The best order of 6 unequal ions in a linear harmonic trap

6 classical particles move on the x axis: 2 of kind A (charge q = 1, trap energy 2x²), 3 of kind B (charge q = 2, trap energy 0.5x²) and 1 of kind C (charge q = 4, trap energy 0.5x²). A pair at distance r adds qq′/r. Find the order in the ground state, and enclose its energy E₀.

Bounds, including the cost of other orders, are rounded outwards (lower ones down, upper ones up), and the closest rival's energy down and its slack up. Percentages come from the printed bounds.

Clusters first. Write each trap energy as kx²/2. The k total 12, so Lagrange's identity bounds the trap energy below by Σ_pairs kk′r²/24, and each pair can be minimized alone.
pair | number | energy | best r | minimum
AA | 1 | (2/3)r² + 1/r | 0.909 | 1.6510
AB | 6 | (1/6)r² + 2/r | 1.817 | 1.6510
AC | 2 | (1/6)r² + 4/r | 2.289 | 2.6207
BB | 3 | (1/24)r² + 4/r | 3.634 | 1.6510
BC | 3 | (1/24)r² + 8/r | 4.579 | 2.6207
So E₀ ≥ 29.61. The sum of a triple's three such pair energies has the minimum (certified as below) AAB 5.135 (×3), AAC 7.076 (×1), BAB 4.953 (×6), BAC 6.911 (×6), BBB 5.526 (×1), BBC 7.471 (×3). Each pair lies in 4 triples, and dividing the total by 4 gives E₀ ≥ 30.40. The 15 clusters of 4, divided by 6, give 32.52. The 6 clusters of 5, divided by 4, give 34.48.

In a fixed order each pair energy is convex in x′ − x, so it lies above its tangent at trial positions, a constant force qq′/r². The particles then decouple. With G the net force on one from the others, minimizing kx²/2 − Gx gives E ≥ E_trial − Σ (kx − G)²/(2k) for that whole order. Take BBAABC at −2.9, −1.4, −0.4, 0.3, 1.3, 3.3. For each later particle, a row gives the distance, the pair energy and the force on that particle.
B₁ | 1.5, 2.667, 1.778 | 2.5, 0.8, 0.32 | 3.2, 0.625, 0.195 | 4.2, 0.952, 0.227 | 6.2, 1.29, 0.208
B₂ | 1, 2, 2 | 1.7, 1.176, 0.692 | 2.7, 1.481, 0.549 | 4.7, 1.702, 0.362
A₃ | 0.7, 1.429, 2.041 | 1.7, 1.176, 0.692 | 3.7, 1.081, 0.292
A₄ | 1, 2, 2 | 3, 1.333, 0.444
B₅ | 2, 4, 2
particle | G | kx | slack
B₁ | −2.728 | −2.9 | 0.015
B₂ | −1.825 | −1.4 | 0.090
A₃ | −0.705 | −1.6 | 0.10
A₄ | 0.484 | 1.2 | 0.064
B₅ | 1.468 | 1.3 | 0.014
C₆ | 3.306 | 3.3 | 1.8×10⁻⁵
The rows' pair energies sum to 6.334 + 6.359 + 3.686 + 3.333 + 4, and the trap adds 11.975. The minimum for BBAABC is therefore in [35.40, 35.69].

trial for BBAABC | lower | upper | gap/E₀
equal spacing 1.2 from −3, matched to the equilibrium | 11 | 39 | 79%
equilibrium rounded to 0.1 | 35.40 | 35.69 | 0.81%
equilibrium rounded to 0.01 | 35.6492 | 35.6521 | 0.0081%
equilibrium rounded to 0.001 | 35.651648 | 35.651663 | 4.2×10⁻⁵%
Measured from the final upper bound, the cluster bounds leave 17%, 15%, 8.8% and 3.3%.

The closest rival, BBBAAC, taken at −3.29, −1.93, −0.76, 0.09, 0.72, 2.76, has the unbalanced forces −0.016, 0.032, −0.02, −0.007, 0.001, −0.01, so it can't go below its energy less its slack, 37.252 − 0.001 = 37.251. Certifying all 30 orders (up to reflection) at their equilibria, in interval arithmetic, took 0.04 s. The table has the lowest 14 and the highest two.
rank | order | spacings | E, at least
1 | BBAABC | 1.45, 1.07, 0.63, 1.04, 1.99 | 35.651660
2 | BBBAAC | 1.36, 1.17, 0.85, 0.63, 2.04 | 37.25
3 | BBAACB | 1.45, 1.08, 0.64, 1.37, 1.72 | 37.98
4 | BAABBC | 1.49, 0.62, 0.82, 1.16, 1.91 | 38.01
5 | BBABAC | 1.42, 1.07, 0.76, 0.73, 2.03 | 38.04
6 | BABABC | 1.47, 0.71, 0.77, 1.05, 1.97 | 38.42
7 | BAABCB | 1.50, 0.62, 0.81, 1.51, 1.63 | 40.67
8 | BABACB | 1.48, 0.70, 0.78, 1.40, 1.68 | 40.92
9 | BABBAC | 1.46, 0.67, 0.94, 0.68, 2.03 | 41.48
10 | BAACBB | 1.52, 0.62, 1.07, 1.45, 1.34 | 41.67
11 | BACABB | 1.52, 0.89, 0.98, 1.12, 1.40 | 42.76
12 | ABABBC | 0.65, 0.80, 0.84, 1.15, 1.89 | 43.19
13 | ABBABC | 0.62, 0.93, 0.73, 1.06, 1.95 | 44.25
14 | AABBBC | 0.59, 0.69, 1.00, 1.12, 1.86 | 44.45
29 | ABBBCA | 0.56, 0.85, 0.89, 1.17, 0.73 | 60.02
30 | ABBCBA | 0.55, 0.86, 1.15, 1.09, 0.55 | 61.13
The first equilibrium's energy is at most 35.651661. So 35.651660 ≤ E₀ ≤ 35.651661, and the ground state is BBAABC. Any inequivalent order costs at least 1.5 more, about 4.2% of E₀.